Cutting planes from counting electrons and coupling spins: 7 electrons in 6 orbitals of the nitrate radical with its N–O4 bond stretched to 2.95 Å

The nitrate radical (NO₃, SMILES O=[N+]([O-])[O], with its heavy atoms numbered from the left), with its N–O4 bond stretched from 1.22 to 2.95 Å. It lies in the yz plane. Bond lengths in Å: O1–N, N–O3 1.22. We keep 7 electrons in 6 localized ROHF/cc-pVDZ orbitals of the doublet, and freeze the other 24. Filled in the mean field: 1 = σ(N–O4), 2 = px(O4), 3 = πx(O1–N). Half filled: 4 = py(O4). Empty: 5 = πx*(O1–N–O3), 6 = p(O1) − sp(N) + p(O3) − pz(O4).

H = Σ h_pq E_pq + ½ Σ (pq|rs)(E_pq E_rs − δ_qr E_ps), where E_pq = a_p†a_q + b_p†b_q, and a and b annihilate up and down electrons. Our bounds are for this finite model, defined by these rounded integrals, with h_pq = h_qp, (pq|rs) = (qp|rs) = (rs|pq) and all others zero. All energies are in millihartree.
h11 = −3025, h22 = −2991, h33 = −2436, h44 = −3018, h55 = −2136, h66 = −2728, h16 = −131, h23 = 1, h25 = −6, h35 = 92
(11|11) = 604, (11|22) = 298, (11|33) = 361, (11|44) = 300, (11|55) = 472, (11|66) = 417, (22|22) = 807, (22|33) = 148, (22|44) = 737, (22|55) = 161, (22|66) = 431, (33|33) = 643, (33|44) = 148, (33|55) = 486, (33|66) = 312, (44|44) = 833, (44|55) = 161, (44|66) = 436, (55|55) = 563, (55|66) = 350, (66|66) = 421
(12|12) = 7, (13|13) = 18, (14|14) = 7, (15|15) = 51, (16|16) = 143, (24|24) = 41, (26|26) = 19, (35|35) = 131, (36|36) = 7, (46|46) = 20, (56|56) = 13
(11|16) = −152, (11|25) = −1, (11|35) = −96, (22|16) = 147, (22|23) = −1, (22|25) = 5, (22|35) = −12, (33|16) = −73, (33|23) = −1, (33|25) = −2, (33|35) = 107, (44|16) = 150, (44|23) = −1, (44|25) = 5, (44|35) = −12, (55|16) = −127, (55|25) = −2, (55|35) = −53, (66|16) = 1, (66|25) = 1, (66|35) = −26
(12|15) = −1, (12|26) = 12, (13|15) = −28, (13|36) = −3, (13|56) = 11, (14|46) = 12, (15|36) = 9, (15|56) = −19, (16|25) = 2, (16|35) = 45, (23|35) = −1, (36|56) = −3

How far can a lower bound on the energy E of the lowest doublet be raised by linear inequalities that can be derived by hand, with no new matrix conditions? The variational 2-RDM (two-electron reduced density matrix) lower bound, or bootstrap, is a semidefinite program. Its unknowns are the one- and two-body moments (expectation values), and it minimizes ⟨H⟩ under conditions that the true state meets. The moments that it finds, the minimizer, need not be those of any state. They can be taken real, and averaged over spin rotations and the changes of orbitals' signs that leave H unchanged. For an open shell, averaging over rotations makes the program smaller but the bound weaker. We start with the sum rules ⟨N⟩ = 7, ⟨E_pq N⟩ = 7⟨E_pq⟩ and ⟨S²⟩ = ¾, and with ⟨O†O⟩ ≥ 0 for every O that removes two electrons (the P condition), adds two (Q) or moves one (G). At each step we try several further conditions, and keep the cheapest that gains at least two thirds as much as the best.

For orbital 1, say, α1 = a1†a1, β1 = b1†b1, α1′ = 1 − α1, n1 = E11, m1 = 2 − n1, q1 = n1 − 1, S1 is its spin, and z1, s1 and d1 project on zero, single and double occupation. A configuration lists the number of electrons in each orbital. The upper bound comes from a truncated configuration-interaction (CI) trial state, here CI in the configurations 212101, 112102, 111112, 210121, 211111 and 110122, at −12454.713. Its main configurations, with their weights rounded down, are 212101 73.1%, 112102 20.4%, 111112 2.2%, 210121 1.8%, 211111 1.5%, 110122 0.78%. We build several such states with the help of full CI, which is affordable here, and pick one with a small error. Full CI also guides the search, by showing how much is left to gain. Numbers are computed in floating point unless they are called proved. Proved bounds are rounded outwards. Unproved energies and gains can be off by 1 in their last digit, as we round them so that they add up. Working uses the printed numbers, an expectation value given without working uses the unrounded moments, and a 0 may be a small number rounded.

Step 1. P, Q and G give −12471.051, which leaves a gap of 16.338. We show a few of the moments, rounded, in units of 10⁻³. We mostly pick ones that differ a lot from the trial state's, or that a test below depends on.
moment | meaning | trial state | minimizer
m1 | holes in σ(N–O4) | 235 | 181
q2 | excess electrons in px(O4) | 0 | 184
q6 | excess electrons in orbital 6 | 235 | −28
z1 | σ(N–O4) empty | 0 | 18
q2q4 | excess electrons in px(O4) times excess electrons in py(O4) | 0 | −70
S4·S6 | spin correlation of py(O4) and orbital 6 | −372 | −56
E61² | a pair from σ(N–O4) to orbital 6 | 0 | −86
Against the trial state, the minimizer changes the terms of H that move no electrons by −32.30. Among the others, it saves most on moving a pair from σ(N–O4) to orbital 6 (−12.35), then a pair from σ(N–O4) to πx*(O1–N–O3) (−6.53).

To find the numbered tests, we scan thousands of simple inequalities at the minimizer, and pick a few that it breaks, favouring short ones with a large estimated gain.

(1) Let F be the part of H on px(O4), πx(O1–N) and py(O4), with the mean field of electrons outside (2 in orbital 1, 1 in orbital 6), which makes h22 = −1980.5, h33 = −1423.5, h44 = −1999, h23 = 1, h24 = 0 and h34 = 0.
Diagonalizing it for each number of electrons and spin that can occur there, and rounding down to eighths, shows that F is at least: (0, 0) 0, (1, ½) −1999, (2, 0) −3274.5, (2, 1) −3283.5, (3, ½) −4411.125, (3, 3/2) −4411, (4, 0) −4813.625, (4, 1) −4895.625, (5, ½) −5036, (6, 0) −4473.
With X = n2 + n3 + n4 − 4 and T = S2 + S3 + S4, it follows that F ≥ L = −4814.25 − 312 X + 121 X² − 41 T². This is a subsystem constraint.
As plain numbers, the minimizer has ⟨F⟩ = −4901.81, ⟨X⟩ = 0.1131, ⟨X²⟩ = 0.2271 and ⟨T²⟩ = 1.5677, so ⟨F − L⟩ = −4901.81 + 4814.25 + 312(0.1131) − 121(0.2271) + 41(1.5677) ≈ −15.48, which is impossible. The trial state gives 18.08. Mixing in 15.48/33.56 ≈ 46% of the trial state would repair it, so alone it can close at most that much of the gap.

(2) X = q2 + q4, the electrons in px(O4) and py(O4) less 2, takes integer values, so X² ≥ X.
⟨X⟩ = ⟨q2 + q4⟩ = 184 + 50 = 234
⟨X²⟩ = ⟨2 − s2 − s4 + 2 q2q4⟩ = 2000 − 815 − 949 + 2(−70) = 96
⟨½X(X − 1)⟩ = ½(96) − ½(234) = −69, which is impossible. The trial state gives 0.

(3) W = 3 S1·S2 + 2 S1·S4 vanishes unless σ(N–O4) has an unpaired electron. If only orbital 2 has one too, W ≥ −9/4, and if only 4 has, W ≥ −3/2. If both have, W is 5/4 in the quartet and −5/4 ± ½√7 in the doublets. So, rounding down, W ≥ −(21/8) s1.
⟨(21/8) s1 + 3 S1·S2 + 2 S1·S4⟩ = (21/8)(146) + 3(−102) + 2(−84) ≈ −91, which is impossible. The trial state gives 46. So alone it can close at most 91/137 ≈ 66% of the gap.

A condition's cost is its number of Lagrange multipliers: one for an equation or inequality, and r(r + 1)/2 for each spin block with r rows, which makes 2034 for P, Q and G. Its gain is the rise in the bound when we add it and solve again.
condition | cost | gain
(1) alone | 1 | 0.734
(2) alone | 1 | 4.648
(3) alone | 1 | 0.512
(2) for every choice of orbitals | 15 | 4.653
(3) for every choice of orbitals | 120 | 1.938
We keep (2) alone, and the gap falls to 11.690.

Step 2. The unit is now 10⁻⁴.
moment | meaning | trial state | minimizer
s2 | px(O4) singly occupied | 10000 | 9260
S1·S2 | spin correlation of σ(N–O4) and px(O4) | −1153 | −1463
S1·S5 | spin correlation of σ(N–O4) and πx*(O1–N–O3) | 56 | 141
S4·S6 | spin correlation of py(O4) and orbital 6 | −3721 | −1446
E51² | a pair from σ(N–O4) to πx*(O1–N–O3) | 0 | −1336

(4) The spin of σ(N–O4) can couple to πx*(O1–N–O3) only while that holds one electron, and S1·S5 is −¾ in a singlet and ¼ in a triplet. So S1·S5 ≤ ¼ s5.
⟨¼ s5 − S1·S5⟩ = ¼(290) − 141 = −68.5, which is impossible. The trial state gives 39. So alone it can close at most 68.5/107.5 ≈ 64% of the gap.

(5) Let T = S2 + S4 + S6, the spin of px(O4), py(O4) and orbital 6, and R = S − T. They must couple to spin ½, so T·S = ½(S² + T² − R²) is 0 if T² = 0, and otherwise has these ranges: T² = ¾, −¼ to ¾; T² = 2, −½ to 1; T² = 15/4, −¾ to 5/4. So 3 + T² − 5 T·S ≥ 0.
⟨T²⟩ = ⟨¾ s2 + ¾ s4 + ¾ s6 + 2 S2·S4 + 2 S2·S6 + 2 S4·S6⟩ = ¾(9260) + ¾(9919) + ¾(7405) + 2(2300) + 2(−4178) + 2(−1446) = 13290
⟨T·R⟩ = ⟨S1·S2 + S2·S3 + S2·S5 + S1·S4 + S3·S4 + S4·S5 + S1·S6 + S3·S6 + S5·S6⟩ = −1463 + 167 + (−300) + (−1143) + (−329) + (−416) + (−150) + (−135) + 0 = −3769
With T·S = T² + T·R, ⟨3 + T² − 5 T·S⟩ = ⟨3 − 4 T² − 5 T·R⟩ = 30000 − 4(13290) − 5(−3769) = −4315, which is impossible. The trial state gives 48.

(6) While σ(N–O4) holds one electron, the other orbitals have spin 0 or 1, to make ½ in all. Then S1·S = ½(S² + S1² − (S − S1)²) is ¾ or −¼. So S1·S ≥ −¼ s1.
⟨S1·S⟩ = ⟨¾ s1 + S1·S2 + S1·S3 + S1·S4 + S1·S5 + S1·S6⟩ = ¾(1969) + (−1463) + (−76) + (−1143) + 141 + (−150) ≈ −1214
⟨¼ s1 + S1·S⟩ = ¼(1969) + (−1214) ≈ −722, which is impossible. The trial state gives 18.

condition | cost | gain
(4) alone | 1 | 0.911
(5) alone | 1 | 2.939
(6) alone | 1 | 1.752
(1) alone | 1 | 0.000
(4), (5) and (6) | 3 | 4.189
(6) for every choice of orbitals | 6 | 3.549
(5) for every choice of orbitals | 20 | 3.293
(4) for every choice of orbitals | 30 | 0.917
(3) for every choice of orbitals | 120 | 1.948
The last addition has cut the gain of (1) from 0.734 to 0.000. We keep (5) alone, and the gap falls to 8.751.

Step 3.
moment | meaning | trial state | minimizer
d5 | πx*(O1–N–O3) doubly occupied | 262 | 358
S2·S6 | spin correlation of px(O4) and orbital 6 | −3862 | −5171
S3·S4 | spin correlation of πx(O1–N) and py(O4) | 61 | 242
S4·S6 | spin correlation of py(O4) and orbital 6 | −3721 | −2097
E51² | a pair from σ(N–O4) to πx*(O1–N–O3) | 0 | −1294

(7) X = α2 + α4 + α6 − α1′ − 1 takes integer values, so X(X − 1) ≥ 0.
⟨½X(X − 1)⟩ = ⟨1 + 2 α1′ − α2 − α4 − α6 − α1′α2 − α1′α4 − α1′α6 + α2α4 + α2α6 + α4α6⟩ = 10000 + 2(1108) − 5268 − 5021 − 5876 − 1078 − 884 − 1106 + 3423 + 1201 + 2266 = −127, which is impossible. The trial state gives 47. So alone it can close at most 127/174 ≈ 73% of the gap.

(8) W = S3·S5 − S1·S5 vanishes unless πx*(O1–N–O3) has an unpaired electron. If only orbital 3 has one too, W ≥ −¾, and if only 1 has, W ≥ −¼. If both have, W is 0 in the quartet and ±½√3 in the doublets. So, rounding down, W ≥ −⅞ s5.
⟨⅞ s5 + S3·S5 − S1·S5⟩ = ⅞(233) + (−203) − 76 ≈ −75, which is impossible. The trial state gives 96. So alone it can close at most 75/171 ≈ 44% of the gap.

(9) The spin of py(O4) can couple to πx(O1–N) only while that holds one electron. So S3·S4 ≤ ¼ s3.
⟨¼ s3 − S3·S4⟩ = ¼(476) − 242 = −123, which is impossible. The trial state gives 34. So alone it can close at most 123/157 ≈ 78% of the gap.

condition | cost | gain
(7) alone | 1 | 0.765
(8) alone | 1 | 0.390
(9) alone | 1 | 0.084
(6) for every choice of orbitals | 6 | 1.159
(9) for every choice of orbitals | 30 | 0.411
(8) for every choice of orbitals | 120 | 0.416
(3) for every choice of orbitals | 120 | 0.671
We keep (6) for every choice of orbitals, and the gap falls to 7.592.

Step 4.
moment | meaning | trial state | minimizer
d5 | πx*(O1–N–O3) doubly occupied | 262 | 348
m3q4 | holes in πx(O1–N) times excess electrons in py(O4) | 0 | −173
S2·S6 | spin correlation of px(O4) and orbital 6 | −3862 | −5360
S4·S6 | spin correlation of py(O4) and orbital 6 | −3721 | −1897
E51² | a pair from σ(N–O4) to πx*(O1–N–O3) | 0 | −1238
Against the trial state, the minimizer changes the terms of H that move no electrons by −0.40. Among the others, it saves most on moving a pair from σ(N–O4) to πx*(O1–N–O3) (−6.32), then a pair from σ(N–O4) to orbital 6 (−3.62), then two electrons from σ(N–O4) and πx(O1–N) to πx*(O1–N–O3) and orbital 6 (−2.83).

(10) W = S3·S5 − 2 S1·S5 vanishes unless πx*(O1–N–O3) has an unpaired electron. If only orbital 3 has one too, W ≥ −¾, and if only 1 has, W ≥ −½. If both have, W is −¼ in the quartet and ¼ ± ½√7 in the doublets. So, rounding down, W ≥ −(9/8) s5.
⟨(9/8) s5 + S3·S5 − 2 S1·S5⟩ = (9/8)(239) + (−209) − 2(84) ≈ −108, which is impossible. The trial state gives 135. So alone it can close at most 108/243 ≈ 44% of the gap.

(11) The spin of πx*(O1–N–O3) can't pair fully with px(O4), πx(O1–N) and py(O4) at once. They have spin j ≤ 3/2, and its product with a spin ½ is at least −(j + 1)/2. So S5·(S2 + S3 + S4) ≥ −(5/4) s5.
⟨(5/4) s5 + S2·S5 + S3·S5 + S4·S5⟩ = (5/4)(239) + (−172) + (−209) + (−27) ≈ −109, which is impossible. The trial state gives 30. So alone it can close at most 109/139 ≈ 78% of the gap.

(12) An orbital that is empty or doubly occupied acts as a spin ½ (Anderson's pseudospin), which adding a pair flips. W = ¼[(n3 − 1)(n4 − 1) − (E34² + E43²)] is a product of the pseudospins of πx(O1–N) and py(O4). It is ¼ or −¾ if neither is singly occupied, and otherwise 0. So W ≤ ¼(1 − s4).
⟨¼(1 − s4) − W⟩ = ⟨¼ − ¼ q4 − ¼ s4 + ¼ m3q4 + ½ E43²⟩ = 2500 − ¼(31) − ¼(9949) + ¼(−173) + ½(−8) ≈ −42, which is impossible. The trial state gives 0.

condition | cost | gain
(10) alone | 1 | 0.449
(11) alone | 1 | 0.005
(12) alone | 1 | 0.006
(7) alone | 1 | 0.000
(12) for every choice of orbitals | 30 | 0.011
(10) for every choice of orbitals | 120 | 0.483
(3) for every choice of orbitals | 120 | 0.246
We keep (10) alone, and the gap falls to 7.143.

Step 5.
moment | meaning | trial state | minimizer
q2n5 | excess electrons in px(O4) times electrons in πx*(O1–N–O3) | 0 | 464
q2q6 | excess electrons in px(O4) times excess electrons in orbital 6 | 0 | −394
S2·S6 | spin correlation of px(O4) and orbital 6 | −3862 | −5391
S4·S6 | spin correlation of py(O4) and orbital 6 | −3721 | −1917
E51² | a pair from σ(N–O4) to πx*(O1–N–O3) | 0 | −1144

(13) X = α2 + β2 + α4 + β4 + α6 − α1′ − 2 takes integer values, so X(X − 1) ≥ 0.
⟨½X(X − 1)⟩ = ⟨3 + 3 α1′ − 2 α2 − 2 β2 − 2 α4 − 2 β4 − 2 α6 − α1′α2 − α1′β2 − α1′α4 − α1′β4 − α1′α6 + α2β2 + α2α4 + β2α4 + α2β4 + β2β4 + α2α6 + β2α6 + α4β4 + α4α6 + β4α6⟩ = 30000 + 3(1134) − 2(5214) − 2(5214) − 2(5010) − 2(5010) − 2(5922) − 1122 − 81 − 733 − 400 − 1131 + 436 + 3402 + 1813 + 1813 + 3402 + 1173 + 4766 + 28 + 2325 + 3603 = −44, which is impossible. The trial state gives 0.

(14) X = q2 + m3 + q4 − n5 takes integer values, so X² ≥ X.
⟨X⟩ = ⟨q2 + m3 + q4 − n5⟩ = 427 + 996 + 20 − 972 = 471
⟨X²⟩ = ⟨2 + m3 + n5 − s2 + 2 z3 − s4 + 2 d5 + 2 q2m3 + 2 q2q4 − 2 q2n5 + 2 m3q4 − 2 m3n5 − 2 q4n5⟩ = 20000 + 996 + 972 − 9555 + 2(295) − 9964 + 2(334) + 2(362) + 2(−16) − 2(464) + 2(−82) − 2(1579) − 2(−96) = 341
⟨½X(X − 1)⟩ = ½(341) − ½(471) = −65, which is impossible. The trial state gives 0.

(15) W = 8 S2·S6 + 5 S4·S6 vanishes unless orbital 6 has an unpaired electron. If only orbital 2 has one too, W ≥ −6, and if only 4 has, W ≥ −15/4. If both have, W is 13/4 in the quartet and −27/4 or ¼ in the doublets. So W ≥ −(27/4) s6.
⟨(27/4) s6 + 8 S2·S6 + 5 S4·S6⟩ = (27/4)(7319) + 8(−5391) + 5(−1917) ≈ −3310, which is impossible. The trial state gives 2150. So alone it can close at most 3310/5460 ≈ 61% of the gap.

condition | cost | gain
(13) alone | 1 | 0.198
(14) alone | 1 | 0.133
(15) alone | 1 | 0.156
(12) for every choice of orbitals | 30 | 0.007
(15) for every choice of orbitals | 120 | 0.180
(3) for every choice of orbitals | 120 | 0.128
We keep (13) alone, and the gap falls to 6.945.

Erdahl's T1 condition is ⟨O†O + OO†⟩ ≥ 0 for any sum O of products of three annihilators. The three-body terms cancel. T2 is like T1, but for products of a creator followed by two annihilators. T2′ extends T2 by letting each of its two squares add its own single annihilators, on any of the same orbitals, to O.
These five additions cost 10, and close 57% of the gap. Leaving out each addition in turn would lose 3.620, 0.581, 1.213, 0.401 and 0.198. For comparison, P, Q and G would leave 9.606 with all of T1 at a cost of 2695, or 2.894 with all of T2′ at a cost of 30201. On top of all of T2′, our inequalities would still gain 1.946, so it doesn't imply them all.

For the member of the multiplet with Sz = S, which S₊ annihilates, instead of the average over rotations, P, Q and G alone would cost 5772 and leave an energy gap of 9.780.

For the conditions that we kept, the Lagrange multipliers write H as a constant plus terms with nonnegative expectation values (a sum-of-squares certificate, too long to print). Rounding them and the trial state, checking in exact arithmetic and rounding the result outwards proves −12461.659 ≤ E ≤ −12454.713.
Evaluating the certificate in the trial state shows where the remaining gap is, rounded so as to add up: 0.543 in P, 2.247 in Q, 3.222 in G, 0.058 in (5), 0.073 in (6) for every choice of orbitals and 0.802 in (10). The other conditions have under 0.001 each. Full CI gives −12455.498, so 0.785 of the gap is the trial state's own error.